Exactly solvable pieces for the mixed-spin (1, 1/2) Heisenberg model on a modulated triangular lattice, J = (1, 1, 2/3, 1/2)

Spins 1 (A sites) and 1/2 (B sites) sit on an infinite triangular lattice with a periodic pattern of couplings. Its 2D cell has four sites (A1, A2, B1, B2), and B1(1,0) is B1 shifted by (1,0) cells. Each cell's twelve bonds form four symmetry classes:
class 1, J₁ = 1: A1–B1, A1–B2, A2–B1(1,0), A2–B2(1,1) (making chains)
class 2, J₂ = 1: B1–B2, B1–B2(0,1) (making chains)
class 3, J₃ = 2/3: A1–B1(1,0), A1–B2(1,0), A2–B1, A2–B2(0,1) (making chains)
class 4, J₄ = 1/2: A1–A2, A1–A2(0,−1) (making chains)
H = Σ J Sᵢ·Sⱼ counts each bond once, with ħ = 1. Bound the ground-state energy per site, e.

Decimal bounds are rounded outwards (lower ones down, upper ones up). Gaps and percentages come from the printed numbers.

Let cₖ be the mean of ⟨S·S⟩ over class k. The classes have 1, 1/2, 1 and 1/2 bonds per site, so e = c₁ + (1/2)c₂ + (2/3)c₃ + (1/4)c₄. An operator inequality on a small piece, averaged over its symmetry copies, constrains c₁, c₂, c₃ and c₄ in any state. Minimizing e under such constraints gives a lower bound. A piece's sites are numbered as listed, and a sum of spins shares its letter with its quantum number.

Single bonds allow −1 ≤ c₁, c₃ ≤ 1/2 for spins 1/2 and 1, −3/4 ≤ c₂ ≤ 1/4 for spins 1/2 and 1/2 and −2 ≤ c₄ ≤ 1 for spins 1 and 1, so e ≥ −61/24, with the optimum c = (−1, −3/4, −1, −2).

Stars.
(a) On the four-arm star {B1, A1, A2, A1(−1,0), A2(−1,0)}, K = S₂+S₃+S₄+S₅ and T = S₁+K give S₁·K = (1/2)T(T+1) − (1/2)K(K+1) − 3/8, with minimum −5/2 at (K, T) = (4, 7/2) (next −2 at (3, 5/2), then −3/2 at (2, 3/2)). Its bonds 1–2, 1–5 (class 1) and 1–3, 1–4 (class 3) give 2c₁ + 2c₃ ≥ −5/2, which the last optimum's −4 violates.
(b) On the four-arm star {B1, B2, B2(0,1), A1, A2(−1,0)}, K = S₂+S₃+S₄+S₅ and T = S₁+K give S₁·K = (1/2)T(T+1) − (1/2)K(K+1) − 3/8, with minimum −2 at (K, T) = (3, 5/2) (next −3/2 at (2, 3/2), then −1 at (1, 1/2)). Its bonds 1–4, 1–5 (class 1) and 1–2, 1–3 (class 2) give 2c₁ + 2c₂ ≥ −2, which the last optimum's −7/2 violates.
(c) On the six-arm star {A1, B1, B2, B1(1,0), B2(1,0), A2, A2(0,−1)}, K = S₂+…+S₇ and T = S₁+K give S₁·K = (1/2)T(T+1) − (1/2)K(K+1) − 1, with minimum −5 at (K, T) = (4, 3) (next −4 at (3, 2), then −3 at (2, 1)). Its bonds 1–2, 1–3 (class 1), 1–4, 1–5 (class 3) and 1–6, 1–7 (class 4) give 2c₁ + 2c₃ + 2c₄ ≥ −5, which the last optimum's −8 violates.
(d) On the six-arm star {B1, B2, B2(0,1), A1, A2, A1(−1,0), A2(−1,0)}, K = S₂+…+S₇ and T = S₁+K give S₁·K = (1/2)T(T+1) − (1/2)K(K+1) − 3/8, with minimum −3 at (K, T) = (5, 9/2) (next −5/2 at (4, 7/2), then −2 at (3, 5/2)). Its bonds 1–4, 1–7 (class 1), 1–2, 1–3 (class 2) and 1–5, 1–6 (class 3) give 2c₁ + 2c₂ + 2c₃ ≥ −3, which the last optimum's −11/2 violates.
By (a), (b), (c) and (d), e = (1/8)(2c₁ + 2c₃) + (1/6)(2c₁ + 2c₂) + (1/8)(2c₁ + 2c₃ + 2c₄) + (1/12)(2c₁ + 2c₂ + 2c₃) ≥ −5/16 − 1/3 − 5/8 − 1/4 = −73/48, now at c = (−3/4, −1/4, −1/2, −5/4).

Simplices.
(e) On the triangle {B1, A1, A2}, T = S₁+S₂+S₃ gives S₁·S₂ + S₁·S₃ + S₂·S₃ = (1/2)T(T+1) − 19/8, with minimum −2 at T = 1/2 (next −1/2 at 3/2, then 2 at 5/2). Its bonds 1–2 (class 1), 1–3 (class 3) and 2–3 (class 4) give c₁ + c₃ + c₄ ≥ −2, which the last optimum's −5/2 violates.
By (a), (b), (d) and (e), e = (1/8)(2c₁ + 2c₃) + (1/6)(2c₁ + 2c₂) + (1/12)(2c₁ + 2c₂ + 2c₃) + (1/4)(c₁ + c₃ + c₄) ≥ −5/16 − 1/3 − 1/4 − 1/2 = −67/48, now at c = (−3/4, −1/4, −1/2, −3/4).

Complete multipartite pieces gain nothing, as c = (−3/4, −1/4, −1/2, −3/4) still satisfies both inequalities kept for these pieces: 2c₁ + 2c₃ ≥ −3, from equal weights on the square {B1, B1(1,0), A1, A2} (opposite corners first); and c₁ + c₂ + c₃ + c₄ ≥ −15/4, from equal weights on the square {B1, A1, B2, A2} (opposite corners first).

Pieces with weighted inner bonds.
(f) On the braced square {A1, A1(1,0), B1(1,0), B2(1,0)}, K = S₁+S₂, L = S₃+S₄ and T = K+L give K·L + 3S₃·S₄ = (1/2)T(T+1) + L(L+1) − (1/2)K(K+1) − 9/4, with minimum −9/4 at (K, L, T) = (0, 0, 0), (1, 0, 1), (2, 0, 2) and (2, 1, 1) (next −5/4 at (1, 1, 0)). Its bonds 2–3, 2–4 (class 1), 3–4 (class 2) and 1–3, 1–4 (class 3), counted with their weights, give 2c₁ + 3c₂ + 2c₃ ≥ −9/4, which the last optimum's −13/4 violates.
(g) On the bow tie {B1, B2, A1, B2(0,1), A2(−1,0)}, K = S₂+S₃, L = S₄+S₅, M = K+L and T = S₁+M give 3S₁·M + S₄·S₅ + S₂·S₃ = (3/2)T(T+1) − (3/2)M(M+1) + (1/2)L(L+1) + (1/2)K(K+1) − 31/8, with minimum −5 at (K, L, M, T) = (1/2, 1/2, 1, 1/2), (1/2, 3/2, 2, 3/2) and (3/2, 3/2, 3, 5/2) (next −7/2 at (1/2, 3/2, 1, 1/2) and (3/2, 3/2, 2, 3/2)), up to swapping like groups of sites. Its bonds 1–3, 1–5, 2–3, 4–5 (class 1) and 1–2, 1–4 (class 2), counted with their weights, give 8c₁ + 6c₂ ≥ −5, which the last optimum's −15/2 violates.
(h) On the bow tie {B1, A1, A2, A1(−1,0), A2(−1,0)}, K = S₂+S₃, L = S₄+S₅, M = K+L and T = S₁+M give 4S₁·M + S₄·S₅ + S₂·S₃ = 2T(T+1) − 2M(M+1) + (1/2)L(L+1) + (1/2)K(K+1) − 11/2, with minimum −8 at (K, L, M, T) = (1, 1, 2, 3/2), (1, 2, 3, 5/2) and (2, 2, 4, 7/2) (next −7 at (0, 1, 1, 1/2) and (0, 2, 2, 3/2)), up to swapping like groups of sites. Its bonds 1–2, 1–5 (class 1), 1–3, 1–4 (class 3) and 2–3, 4–5 (class 4), counted with their weights, give 8c₁ + 8c₃ + 2c₄ ≥ −8, which the last optimum's −23/2 violates.
(i) On the three-triangle windmill {A1, B1(1,0), A2, B2(1,0), A2(0,−1), B1, B2}, K = S₂+S₃, L = S₄+S₅, M = S₆+S₇, N = K+L+M and T = S₁+N give 3S₁·N + 3S₆·S₇ + 2S₄·S₅ + 2S₂·S₃ = (3/2)T(T+1) − (3/2)N(N+1) + (3/2)M(M+1) + L(L+1) + K(K+1) − 43/4, with minimum −49/4 at (K, L, M, N, T) = (1/2, 1/2, 0, 1, 0), (1/2, 1/2, 1, 2, 1), (1/2, 3/2, 0, 2, 1), (1/2, 3/2, 1, 3, 2) and others (next −37/4). Its bonds 1–6, 1–7, 2–3, 4–5 (class 1), 6–7 (class 2), 1–2, 1–4 (class 3) and 1–3, 1–5 (class 4), counted with their weights, give 10c₁ + 3c₂ + 6c₃ + 6c₄ ≥ −49/4, which the last optimum's −63/4 violates.
By (f), (g), (h) and (i), e = (1/12)(2c₁ + 3c₂ + 2c₃) + (1/36)(8c₁ + 6c₂) + (1/24)(8c₁ + 8c₃ + 2c₄) + (1/36)(10c₁ + 3c₂ + 6c₃ + 6c₄) ≥ −3/16 − 5/36 − 1/3 − 49/144 = −1, now at c = (−11/24, −2/9, −1/3, −5/6).

Trial states give upper bounds.
Point the spins in a plane, with A1 at 0°, A2 at 110°, B1 at 235°, B2 at 125°, and turn them by 0° and 220° per cell along the two axes. Then c₁ = (1/2)cos 125°, c₂ = (1/4)cos 110°, c₃ = (1/2)cos 125° and c₄ = cos 110°, so e ≤ −0.6062.
Put B1 and B2 down and A1 and A2 up in every cell. Then 4 of 4, 0 of 2, 4 of 4 and 0 of 2 bonds are antiparallel, so c = (−1/2, 1/4, −1/2, 1) and e ≤ −11/24 < −0.4583.
On each antiparallel bond, with i up and j down, now apply exp(−2iθ SˣᵢSʸⱼ), and write s = sin θ, u = cos θ. These gates commute, and a partner of spin S shortens a site's mean spin by u^(2S). Summing 2S over a site's partners gives m = 4 (A1, A2) and 8 (B1, B2). With g = uᵐ⁻¹, a gated bond's ⟨S·S⟩ is multiplied by gᵢgⱼ + s(gᵢ + gⱼ), and any other's by u^(2S) for each partner that its ends don't share:
  c₁ = −(1/2)u¹⁰ − (1/2)su³ − (1/2)su⁷
  c₂ = (1/4)u⁸
  c₃ = −(1/2)u¹⁰ − (1/2)su³ − (1/2)su⁷
  c₄ = u⁴
At s = 0.22, c ≈ (−0.5847, 0.2050, −0.5847, 0.9055) and e ≤ −0.6456.
Or isolate the tailed triangle {B1, A2(−1,0), B2, A1}, repeated in every cell. Rotation-averaged ground states make all other bonds vanish. On {B1, A2(−1,0), B2, A1}, K = S₃+S₄, L = S₂+K and T = S₁+L give S₁·L + S₃·S₄ = (1/2)T(T+1) − (1/2)L(L+1) + (1/2)K(K+1) − 7/4, with minimum −9/4 at (K, L, T) = (1/2, 3/2, 1). So e ≤ (−9/4)/4 = −9/16 = −0.5625.

Each row keeps the pieces above it, except in the last column. Gaps run from the exact fractions above to the −0.6456 of the gated state, relative to its magnitude.
pieces added | inequalities kept for these pieces (the strongest for each left side) | e ≥ | gap | e ≥ from these and single bonds
single bonds | 8 | −2.5417 | 294% | −2.5417
stars | 27 | −1.5209 | 136% | −1.5209
simplices | 3 | −1.3959 | 116% | −1.5417
complete multipartite pieces | 2 | −1.3959 | 116% | −2.0834
pieces with weighted inner bonds | 164 | −1.0000 | 55% | −1.0000
The last column also rests on:
  c₂ + 2c₃ ≥ −7/4, from equal weights on the triangle {B1, B2, A1(−1,0)}
  2c₁ + c₂ ≥ −7/4, from equal weights on the triangle {B1, B2, A1}
  for simplices, e = (1/6)c₁ + (5/24)(c₂ + 2c₃) + (1/4)(c₁ + c₃ + c₄) + (7/24)(2c₁ + c₂) ≥ −1/6 − 35/96 − 1/2 − 49/96 = −37/24
  for complete multipartite pieces, e = (1/3)c₁ + (1/4)c₂ + (5/24)(2c₁ + 2c₃) + (1/4)(c₁ + c₂ + c₃ + c₄) ≥ −1/3 − 3/16 − 5/8 − 15/16 = −25/12
Of the inequalities kept in all rows together, 183 aren't printed above, as no bound in the table needs them.

So −1.0000 ≤ e ≤ −0.6456. The gated state leaves slack 0.5262 in (f), 1.5524 in (g), 0.4558 in (h) and 8.9428 in (i). Multiplied by 1/12, 1/36, 1/24 and 1/36, that is 12%, 12%, 5% and 70% of the gap of 0.3544 (99% in all, owing to rounding). With e ≤ −0.6456, single bonds and the lettered inequalities force c₁ ≥ −0.813.

Varying J₂ alone also uses:
  2c₁ ≥ −3/2, from equal weights on the two-arm star {B1, A1, A2(−1,0)}
  4c₁ + 4c₂ + 4c₃ + 2c₄ ≥ −6, from weights 2 (1–2, 1–3, 1–4, 1–5, 1–6, 1–7) and 1 (4–5, 6–7) on the 7-site piece {B1, B2, B2(0,1), A1, A2, A1(−1,0), A2(−1,0)}
The bound is then a broken line:
J₂ | optimal c | e ≥
0 to 1/9 | (−3/4, 1/4, −1/36, −8/9) | −107/108 + (1/8)J₂
1/9 to 1/2 | (−3/4, 1/6, −1/24, −5/6) | −71/72 + (1/12)J₂
1/2 to 7/4 | (−11/24, −2/9, −1/3, −5/6) | −8/9 − (1/9)J₂
7/4 to 2 | (−1/4, −1/2, −1/8, −5/4) | −31/48 − (1/4)J₂